Bounds from closed walks for the attractive Hubbard model on a chain with four-rings and four sites per cell at n = 1

Spin-½ electrons move on an infinite one-dimensional lattice with sites A, B, C and D in each cell. Each cell's bonds, with the far end's cell offset in brackets, are of three types:
  α: A–D, B–C, with t = 1
  β: C–D(1), D–C(1), with t = 1
  γ: C–D, with t = 2
Coordination numbers are 1 for A and B, and 4 for C and D.

  H = −Σ_bonds t T_ij + Σ_sites U d_i,

with T_ij = Σ_σ (c†_iσ c_jσ + h.c.), n_i = n_i↑ + n_i↓ and d_i = n_i↑ n_i↓. Here U = −8. There is n = 1 electron per site, and e is the ground-state energy per site. What do closed walks prove about e and ⟨d⟩?

Bounds are rounded outwards (lower ones down, upper ones up). Gaps come from the printed bounds, as does the percentage after “at least”, which is rounded down.

The Langer–Mattis bound. The lattice is bipartite, with A and C on one side and B and D on the other, so averaging over particle–hole conjugation makes every ⟨n_iσ⟩ = ½. Then b_iσ = (2n_i,−σ − 1)c_iσ has {b, b†} = 1 and ⟨{c, b†}⟩ = 0, so c and b obey Pauli's principle as two orbitals would. Since d = (c†b + b†c)/4 + n_σ/2, H is quadratic in them apart from U/4 per site, and a level ε of the hopping matrix gives the block [[ε, −1], [−1, 0]] for each spin. Filling the negative levels gives
  e ≥ −2 − avg √(ε² + 4),
where avg is the mean over that matrix's spectrum. The Fermi sea in a staggered potential ±Δ, averaged over its sign, has ⟨d_i⟩ = ¼ + m_i², m_i being its staggered shift of ⟨n_i↑⟩. With |U|m² ≥ 2Δm − Δ²/|U|,
  e ≤ −2 + Δ²/8 − avg √(ε² + Δ²).

At wave number k the levels solve ε⁴ − (8 + 8 cos k + 2 cos 2k)ε² + 1 = 0. Let w count the walks of j steps to each site, weighted by the product of their t. Then Σw², averaged over the start, is M_2j = avg ε^2j.
  From A (and likewise B), by j:
    1: 1 on D. Σw² = 1.
    2: 2 on C; 1 on C(−1), A, C(1). Σw² = 7.
    3: 7 on D; 4 on D(−1), D(1); 2 on B; 1 on D(−2), B(−1), B(1), D(2). Σw² = 89.
    4: 24 on C; 17 on C(−1), C(1); 7 on A; 6 on C(−2), C(2); 4 on A(−1), A(1); 1 on C(−3), A(−2), A(2), C(3). Σw² = 1311.
    5: 89 on D; 68 on D(−1), D(1); 31 on D(−2), D(2); 24 on B; 17 on B(−1), B(1); 8 on D(−3), D(3); 6 on B(−2), B(2); 1 on D(−4), B(−3), B(3), D(4). Σw² = 20449.
    6: 338 on C; 273 on C(−1), C(1); 144 on C(−2), C(2); 89 on A; 68 on A(−1), A(1); 49 on C(−3), C(3); 31 on A(−2), A(2); 10 on C(−4), C(4); 8 on A(−3), A(3); 1 on C(−5), A(−4), A(4), C(5). Σw² = 328999.
  From C (and likewise D), by j:
    1: 2 on D; 1 on D(−1), B, D(1). Σw² = 7.
    2: 7 on C; 4 on C(−1), C(1); 2 on A; 1 on C(−2), A(−1), A(1), C(2). Σw² = 89.
    3: 24 on D; 17 on D(−1), D(1); 7 on B; 6 on D(−2), D(2); 4 on B(−1), B(1); 1 on D(−3), B(−2), B(2), D(3). Σw² = 1311.
    4: 89 on C; 68 on C(−1), C(1); 31 on C(−2), C(2); 24 on A; 17 on A(−1), A(1); 8 on C(−3), C(3); 6 on A(−2), A(2); 1 on C(−4), A(−3), A(3), C(4). Σw² = 20449.
    5: 338 on D; 273 on D(−1), D(1); 144 on D(−2), D(2); 89 on B; 68 on B(−1), B(1); 49 on D(−3), D(3); 31 on B(−2), B(2); 10 on D(−4), D(4); 8 on B(−3), B(3); 1 on D(−5), B(−4), B(4), D(5). Σw² = 328999.
    6: 1311 on C; 1096 on C(−1), C(1); 641 on C(−2), C(2); 338 on A; 273 on A(−1), A(1); 260 on C(−3), C(3); 144 on A(−2), A(2); 71 on C(−4), C(4); 49 on A(−3), A(3); 12 on C(−5), C(5); 10 on A(−4), A(4); 1 on 4 sites. Σw² = 5398265.
So M_2 = (2 × 1 + 2 × 7)/4 = 4, M_4 = (2 × 7 + 2 × 89)/4 = 48, M_6 = (2 × 89 + 2 × 1311)/4 = 700, M_8 = (2 × 1311 + 2 × 20449)/4 = 10880, M_10 = 174724 and M_12 = 2863632.

In x = ε², the square root has negative even derivatives and positive odd ones. So Gauss's quadrature overestimates its mean, and Radau's, with an extra node at x = 0, underestimates it.
  One Gauss node, at M_2: e ≥ −2 − √(4 + 4) ≥ −4.8285.
  One Radau node, at M_4/M_2 = 12 with weight M_2²/M_4 = 1/3, and Δ = 3.6: −2 + 1.62 − (2/3) × 3.6 − (1/3)√(12 + 12.96) gives e ≤ −4.4453.
More nodes are zeros of the orthogonal polynomials P_(j+1) = εP_j − a_j P_(j−1), with a_j = 4, 8, 3.875, 4.125, 5248/1023, 166411/41943. Each sum is of weight × square root, and its bound is certified from unrounded values.
  Gauss, to M_6: 8x² − 127x + 124 = 0 at 1.04519 and 14.82981; 0.78564 × 2.24615 + 0.21436 × 4.33933 ≈ 2.69484, so e ≥ −4.6949.
  Radau, to M_8, Δ = 3.6: x² − 20x + 65 = 0 at 4.08392 and 15.91608; 0.50769 × 3.60000 + 0.32417 × 4.12843 + 0.16814 × 5.37365 ≈ 4.06952, so e ≤ −4.4495.
  Gauss, to M_10: 1023x³ − 25708x² + 149807x − 81344 = 0 at 0.60412, 7.93196 and 16.59393; 0.69573 × 2.14572 + 0.16964 × 3.45427 + 0.13463 × 4.53805 ≈ 2.68978, so e ≥ −4.6898.
  Radau, to M_12, Δ = 3.6: 1271x³ − 36983x² + 286979x − 428843 = 0 at 1.95278, 10.19190 and 16.95287; 0.38805 × 3.60000 + 0.36537 × 3.86171 + 0.13219 × 4.81164 + 0.11439 × 5.46927 ≈ 4.06961, so e ≤ −4.4496.
Walks of 16, 24 or 32 steps give −4.6894 ≤ e ≤ −4.4496, in <0.1 s. By Radau's rule the lower formula is at most −4.6893.

Anderson's bound instead spreads one cell of H − μN over equivalent terms of an operator h on the sites C0 A1 B1 C1 D1 C2, numbered from 1, and takes its lowest level over all particle numbers. Sites are named by position, so B1 is site B of cell 1. The best weights, at μ = −4, round to
  h = −1.83 T_25 − 0.17 T_34 − 2(T_15 + T_56)/2 − 2 T_45 − 14.69 d_2 − 1.31 d_3 − 2.26 d_4 − 13.74 d_5 + 7.34 n_2 + 0.66 n_3 + 1.13 n_4 + 6.87 n_5.
With 0, 1, 2, … electrons the lowest levels are about 0.00, −0.46, −2.616, −2.616, −2.646, −2.646, −2.656, −2.656, −2.656, −2.615, −2.615, −0.46, 0.00. The proved minimum gives e ≥ [−2.6560 − 4 × 4]/4 = −4.6640. A separate certificate, not shown, has less rounded coefficients, and its own minimum over all particle numbers gives −4.6625.
Below, U varies, and the best bounds' gap is relative to U/2 minus the upper bound.
U | Langer–Mattis | cluster | upper bound | gap
−2 | −2.1575 | −2.2332 | −2.0316 | 12%
−4 | −2.9466 | −2.9846 | −2.7369 | 28%
−8 | −4.6894 | −4.6625 | −4.4496 | 47%
−16 | −8.4335 | −8.3641 | −8.2425 | 50%
−32 | −16.2395 | −16.1809 | −16.1240 | 46%
The cluster is better at U = −8, −16 and −32. At large |U| the two formulas tend to U/2 − 8/|U| and U/2 − 4/|U|.

At U = −8, a matrix-product state of bond dimension 100 improves the upper bound to −4.5473, so at least 40% of the gap between the two 32-step bounds lies on the upper side. Thus −4.6625 ≤ e ≤ −4.5473. The lower bound comes from the separate certificate for the cluster. Since e is concave in U with slope ⟨d⟩, the chord to U = −4 gives ⟨d⟩ ≥ (−2.9466 + 4.5473)/4 ≥ 0.400, and that to U = −16 gives ⟨d⟩ ≤ (−4.5473 + 8.3641)/8 ≤ 0.478. Uncertified, the lower formula's slope is 0.452, and the best trial state has 0.450.